Anticommuting sets for the Majorana–Hubbard model on a triangle with three tails

The γᵢ are Hermitian, with γᵢγⱼ + γⱼγᵢ = 2δᵢⱼ, and act on 8 states, of both fermion parities. A string is a Hermitian product such as iγ₁γ₂, and squares to 1. Enclose the lowest eigenvalue E₀ of
  (a) H = 2iγ₁γ₂ + 2iγ₁γ₃ + 3iγ₁γ₄ + 2iγ₂γ₃ + 3iγ₂γ₅ + 3iγ₃γ₆ − γ₁γ₂γ₃γ₅
  (b) H = 3iγ₁γ₂ + 3iγ₁γ₃ − iγ₁γ₄ + 3iγ₂γ₃ − iγ₂γ₅ − iγ₃γ₆ − 2γ₁γ₂γ₃γ₅ − 2γ₁γ₂γ₃γ₆ − 2γ₁γ₂γ₄γ₅ − 2γ₂γ₃γ₅γ₆

Bounds are rounded outwards (lower ones down, upper ones up). Percentages come from the rounded numbers as printed.

(a) Giving each term its own lowest eigenvalue, E₀ ≥ −16. These terms anticommute:
  iγ₁γ₂ with iγ₁γ₃, iγ₁γ₄, iγ₂γ₃, iγ₂γ₅
  iγ₁γ₃ with iγ₁γ₄, iγ₂γ₃, iγ₃γ₆
  iγ₁γ₄ with γ₁γ₂γ₃γ₅
  iγ₂γ₃ with iγ₂γ₅, iγ₃γ₆
  iγ₃γ₆ with γ₁γ₂γ₃γ₅
A sum Σ aP of mutually anticommuting strings squares to Σ a², so it is at least −√(Σ a²). Splitting the terms into such groups,
  2iγ₁γ₂ + 2iγ₁γ₃ + 3iγ₁γ₄ ≥ −√(4 + 4 + 9) = −√17
  2iγ₂γ₃ + 3iγ₂γ₅ ≥ −√(4 + 9) = −√13
  −γ₁γ₂γ₃γ₅ + 3iγ₃γ₆ ≥ −√(1 + 9) = −√10
and E₀ ≥ −√10 − √13 − √17 ≥ −10.8910.

Putting a = ⟨P⟩ gives Σ⟨P⟩² ≤ 1 on any such set. These inequalities can be added with weights, even where the sets overlap. The weighted sets
  3 × {iγ₁γ₂, iγ₁γ₃, iγ₁γ₄}
  4 × {iγ₁γ₂, iγ₂γ₃, iγ₂γ₅}
  1 × {iγ₁γ₄, γ₁γ₂γ₃γ₅}
  3 × {iγ₁γ₃, iγ₂γ₃, iγ₃γ₆}
  1 × {iγ₃γ₆, γ₁γ₂γ₃γ₅}
add up to 7⟨iγ₁γ₂⟩² + 6⟨iγ₁γ₃⟩² + 4⟨iγ₁γ₄⟩² + 7⟨iγ₂γ₃⟩² + 4⟨iγ₂γ₅⟩² + 4⟨iγ₃γ₆⟩² + 2⟨γ₁γ₂γ₃γ₅⟩² ≤ 12. By Cauchy–Schwarz, with each squared coupling divided by its coefficient in that sum,
  ⟨H⟩² ≤ 12·(4/7 + 4/6 + 9/4 + 4/7 + 9/4 + 9/4 + 1/2) = 761/7,
so E₀ ≥ −10.4267.

For an upper bound, start from the state with iγ₁γ₄ = iγ₂γ₅ = iγ₃γ₆ = −1. With c = cos θ and s = sin θ, U = exp(iθG/2) has U†PU = cP + i·sPG if P anticommutes with G. Apply U in turn for
  G = iγ₃γ₄, c₁ = 15/17, s₁ = −8/17
  G = iγ₁γ₅, c₂ = 24/25, s₂ = 7/25
  G = iγ₃γ₅, c₃ = 24/25, s₃ = −7/25
Only products of the fixed strings have nonzero means in the starting state, so ⟨iγ₁γ₂⟩ = −s₂ = −7/25, ⟨iγ₁γ₃⟩ = s₁c₂c₃ = −4608/10625, ⟨iγ₁γ₄⟩ = −c₁c₂ = −72/85, ⟨iγ₂γ₃⟩ = c₂s₃ = −168/625, ⟨iγ₂γ₅⟩ = −c₂c₃ = −576/625, ⟨iγ₃γ₆⟩ = −c₁c₃ = −72/85, ⟨γ₁γ₂γ₃γ₅⟩ = −s₁ = 8/17. This gives ⟨H⟩ = 2·(−7/25) + 2·(−4608/10625) + 3·(−72/85) + 2·(−168/625) + 3·(−576/625) + 3·(−72/85) − 8/17 ≤ −10.2827.

Hence −10.4267 ≤ E₀ ≤ −10.2827, a gap of 1.4% of the trial energy's depth below the spectrum's mean (at 0). Numerically (uncertified) E₀ ≈ −10.2932, so the lower bound has 93% of the slack. In the numerical ground state the sets have Σ⟨P⟩² ≈ 0.99, 1.00, 0.93, 0.99, 0.93. Equality in the bound would need, among other things, ⟨γ₁γ₂γ₃γ₅⟩ ≈ 0.58, ⟨iγ₁γ₂⟩ ≈ −0.33 and ⟨iγ₂γ₃⟩ ≈ −0.33, where that state has 0.44, −0.28 and −0.28.

(b) Term by term, E₀ ≥ −20. These terms anticommute:
  iγ₁γ₂ with iγ₁γ₃, iγ₁γ₄, iγ₂γ₃, iγ₂γ₅, γ₂γ₃γ₅γ₆
  iγ₁γ₃ with iγ₁γ₄, iγ₂γ₃, iγ₃γ₆, γ₁γ₂γ₄γ₅, γ₂γ₃γ₅γ₆
  iγ₁γ₄ with γ₁γ₂γ₃γ₅, γ₁γ₂γ₃γ₆
  iγ₂γ₃ with iγ₂γ₅, iγ₃γ₆, γ₁γ₂γ₄γ₅
  iγ₂γ₅ with γ₁γ₂γ₃γ₆
  iγ₃γ₆ with γ₁γ₂γ₃γ₅
  γ₁γ₂γ₃γ₅ with γ₁γ₂γ₃γ₆, γ₁γ₂γ₄γ₅, γ₂γ₃γ₅γ₆
  γ₁γ₂γ₃γ₆ with γ₂γ₃γ₅γ₆
Grouping the terms,
  3iγ₁γ₂ − iγ₁γ₄ ≥ −√(9 + 1) = −√10
  3iγ₁γ₃ + 3iγ₂γ₃ − 2γ₁γ₂γ₄γ₅ ≥ −√(9 + 9 + 4) = −√22
  −2γ₁γ₂γ₃γ₅ − 2γ₁γ₂γ₃γ₆ − 2γ₂γ₃γ₅γ₆ ≥ −√(4 + 4 + 4) = −2√3
  −iγ₂γ₅ − iγ₃γ₆ ≥ −2 (term by term)
and E₀ ≥ −2 − 2√3 − √10 − √22 ≥ −13.3168.

The weighted sets
  4 × {iγ₁γ₂, iγ₁γ₃, iγ₁γ₄}
  4 × {iγ₁γ₂, iγ₂γ₃, iγ₂γ₅}
  6 × {iγ₁γ₃, iγ₂γ₃, γ₁γ₂γ₄γ₅}
  3 × {iγ₁γ₃, iγ₂γ₃, iγ₃γ₆}
  1 × {iγ₁γ₂, iγ₁γ₃, γ₂γ₃γ₅γ₆}
  7 × {γ₁γ₂γ₃γ₅, γ₁γ₂γ₃γ₆, γ₂γ₃γ₅γ₆}
add up to 9⟨iγ₁γ₂⟩² + 14⟨iγ₁γ₃⟩² + 4⟨iγ₁γ₄⟩² + 13⟨iγ₂γ₃⟩² + 4⟨iγ₂γ₅⟩² + 3⟨iγ₃γ₆⟩² + 7⟨γ₁γ₂γ₃γ₅⟩² + 7⟨γ₁γ₂γ₃γ₆⟩² + 6⟨γ₁γ₂γ₄γ₅⟩² + 8⟨γ₂γ₃γ₅γ₆⟩² ≤ 25. By Cauchy–Schwarz,
  ⟨H⟩² ≤ 25·(9/9 + 9/14 + 1/4 + 9/13 + 1/4 + 1/3 + 4/7 + 4/7 + 4/6 + 4/8) = 24925/182,
so E₀ ≥ −11.7026.

For an upper bound, start from the state with iγ₁γ₂ = −1, iγ₄γ₅ = iγ₃γ₆ = 1. Apply U in turn for
  G = iγ₂γ₄, c₁ = 4/5, s₁ = −3/5
  G = iγ₂γ₆, c₂ = 15/17, s₂ = −8/17
  G = iγ₂γ₃, c₃ = 12/13, s₃ = 5/13
Then ⟨iγ₁γ₂⟩ = −c₁c₂c₃ = −144/221, ⟨iγ₁γ₃⟩ = −c₁c₂s₃ = −60/221, ⟨iγ₁γ₄⟩ = ⟨γ₂γ₃γ₅γ₆⟩ = −s₁ = 3/5, ⟨iγ₂γ₃⟩ = s₂ = −8/17, ⟨iγ₂γ₅⟩ = −s₁c₂c₃ = 108/221, ⟨iγ₃γ₆⟩ = ⟨γ₁γ₂γ₄γ₅⟩ = c₂c₃ = 180/221, ⟨γ₁γ₂γ₃γ₅⟩ = 0, ⟨γ₁γ₂γ₃γ₆⟩ = c₁ = 4/5. This gives ⟨H⟩ = 3·(−144/221) + 3·(−60/221) − 3/5 + 3·(−8/17) − 108/221 − 180/221 − 2·(4/5) − 2·(180/221) − 2·(3/5) ≤ −10.5131.

Hence −11.7026 ≤ E₀ ≤ −10.5131, a gap of 11% of the trial energy's depth below the spectrum's mean (at 0). Numerically E₀ ≈ −10.6811, so the lower bound has 86% of the slack. In the ground state the sets have Σ⟨P⟩² ≈ 0.87, 0.85, 0.91, 0.91, 0.87, 0.97. Equality in the bound would need, among other things, ⟨γ₁γ₂γ₃γ₅⟩ ≈ 0.61, ⟨iγ₁γ₃⟩ ≈ −0.46 and ⟨iγ₂γ₅⟩ ≈ 0.53, where that state has 0.19, −0.26 and 0.37.